How a Zeeman field on H polarizes the rest of CaH₃⁻

CaH₃⁻ is trigonal planar, in the yz plane with one bond along z. It has Ca–H = 2.13 Å. Ĥ is the Coulomb Hamiltonian of 6 electrons (18 more are frozen) in 7 orbitals: 4a₁′² 3e′⁴ of Hartree–Fock (RHF) in def2-SVP, and the 4 virtual combinations closest to the ANO-RCC-MB space. Its rounded integrals define a finite-basis problem, not the continuum one. Energies are in Eh, with totals counted from E(RHF) = −678.359 Eh. The Fock levels are 4a₁′ −0.179 (64% on H), 3e′ −0.142 (77% on H), 3a₂″ 0.283 (100% on Ca), 5a₁′ 0.405 (65% on Ca) and 4e′ 0.543 (75% on Ca). Percentages are uncertified weights of orbitals on sets of like atoms and, below, of vectors in excitations i → a of the RHF determinant (only the largest are listed).

ψ is the lowest of 152 ¹A₁ states (in C₂v), with energy E₀. Let O_b be the valence spin S_z on atom b, in Löwdin-orthogonalized projections of the valence ANO-RCC-MB functions. Adding −εO_a to Ĥ, where a is one of the H atoms, changes ⟨O_b⟩ by εR_b to first order. Bound R_b, first when b is one of the H atoms, 2 bonds away. Bounds are rounded outwards. Widths are taken from the printed bounds; other table entries, intermediate steps and diagnostics use unrounded values.

As an exception, the self-response's ratio to the uncoupled one comes from the printed numbers. Its range is rounded outwards.

R_b = 2⟨f|K⁻¹|g⟩, where K = Ĥ − E₀, and f and g are O_aψ and O_bψ, both triplets. An untimed diagonalization, then verified, supplies ψ and the gap in K ⪰ Δ for each symmetry in which f has a part:
symmetry | states | lowest state | Δ | f consists of | ‖f‖ | ‖g‖ | ⟨f, g⟩
³A₁ | 142 | 77% 3e′ → 5a₁′ | 0.253 | 49% 3e′ → 4e′ and 25% 4a₁′ → 5a₁′ | 0.2462 | 0.351 | −0.0019
³B₂ | 152 | 77% 3e′ → 5a₁′ | 0.253 | 45% 3e′ → 5a₁′ and 29% 3e′ → 4e′ | 0.2501 | 0 | 0

For any x and y, with residuals r = f − Kx and s = g − Ky, J = ⟨f, y⟩ + ⟨x, s⟩ is off by ⟨r|K⁻¹|s⟩. As ‖2K⁻¹ − 1/Δ‖ ≤ 1/Δ, R_b lies in 2J + (⟨r, s⟩ ± ‖r‖‖s‖)/Δ, summed over symmetries (Barnsley–Robinson). With x = y = 0 this is (−0.001930 ± 0.2462×0.3510)/0.253 ≈ [−0.35, 0.34]. Taking x = f/ω, with f's mean excitation energy ω = 0.295 and 0.284, and y likewise, gives −0.0286 + (−0.001527 ± 0.05456×0.08793)/0.253 ≈ [−0.054, −0.015]. Later rows make J stationary in larger spaces: the span of O_cψ over all atoms c, or excitations of the determinant. Widths are relative to the uncertified R_b = −0.0372.
x and y | dimension | ms | 2J | centre shift | ± | R_b | relative width | R_a
x = y = 0 | 0 | 1 | 0 | −0.008 | 0.342 | [−0.35, 0.34] | 1850% | [0.00, 0.98]
x ∝ f, y ∝ g | 2 | 2 | −0.0286 | −0.006 | 0.019 | [−0.054, −0.015] | 105% | [0.851, 0.914]
span of all O_cψ | 3 | 2 | −0.0286 | −0.007 | 0.0191 | [−0.055, −0.016] | 105% | [0.852, 0.914]
singles | 9 | 2 | −0.03 | −0.01 | 0.09 | [−0.13, 0.06] | 511% | [0.81, 1.08]
up to doubles | 57 | 2 | −0.033 | −0.008 | 0.087 | [−0.13, 0.05] | 484% | [0.82, 1.08]
up to triples | 165 | 2 | −0.03711 | −0.00031 | 0.00184 | [−0.0393, −0.0355] | 10% | [0.8841, 0.8897]
up to quadruples | 255 | 2 | −0.03719 | −0.00009 | 0.00125 | [−0.0386, −0.0360] | 7.0% | [0.8844, 0.8882]
up to quintuples | 291 | 2 | −0.0372193 | −0.0000016 | 0.0000016 | [−0.037223, −0.037219] | 0.011% | [0.884992, 0.884999]

Pooling the symmetries, with one gap and total norms, would make the doubles' interval 1.5 times as wide. The 3 vectors made from the correlated ψ give an interval 4.6 times narrower than the 57 excitations of the determinant.

For all atoms, beside the uncertified sum over uncoupled RHF orbitals:
b | bonds from H | ⟨f, g⟩ | uncoupled | x ∝ f, y ∝ g | span of all O_cψ | up to quintuples | first of all the trial spaces to fix the sign
H | 0 | 0.1232 | 0.321 | [0.851, 0.914] | [0.852, 0.914] | [0.884992, 0.884999] | x ∝ f, y ∝ g
Ca | 1 | −0.1193 | −0.310 | [−0.837, −0.787] | [−0.836, −0.787] | [−0.810554, −0.810553] | x ∝ f, y ∝ g
H (×2) | 2 | −0.0019 | −0.005 | [−0.067, −0.005] | [−0.067, −0.004] | [−0.037225, −0.037217] | x ∝ f, y ∝ g

Alternation of the sign with the number of bonds provably fails at the H 2 bonds away. By the best bounds on R_a, the self-response is 2.75 to 2.76 times the uncoupled one.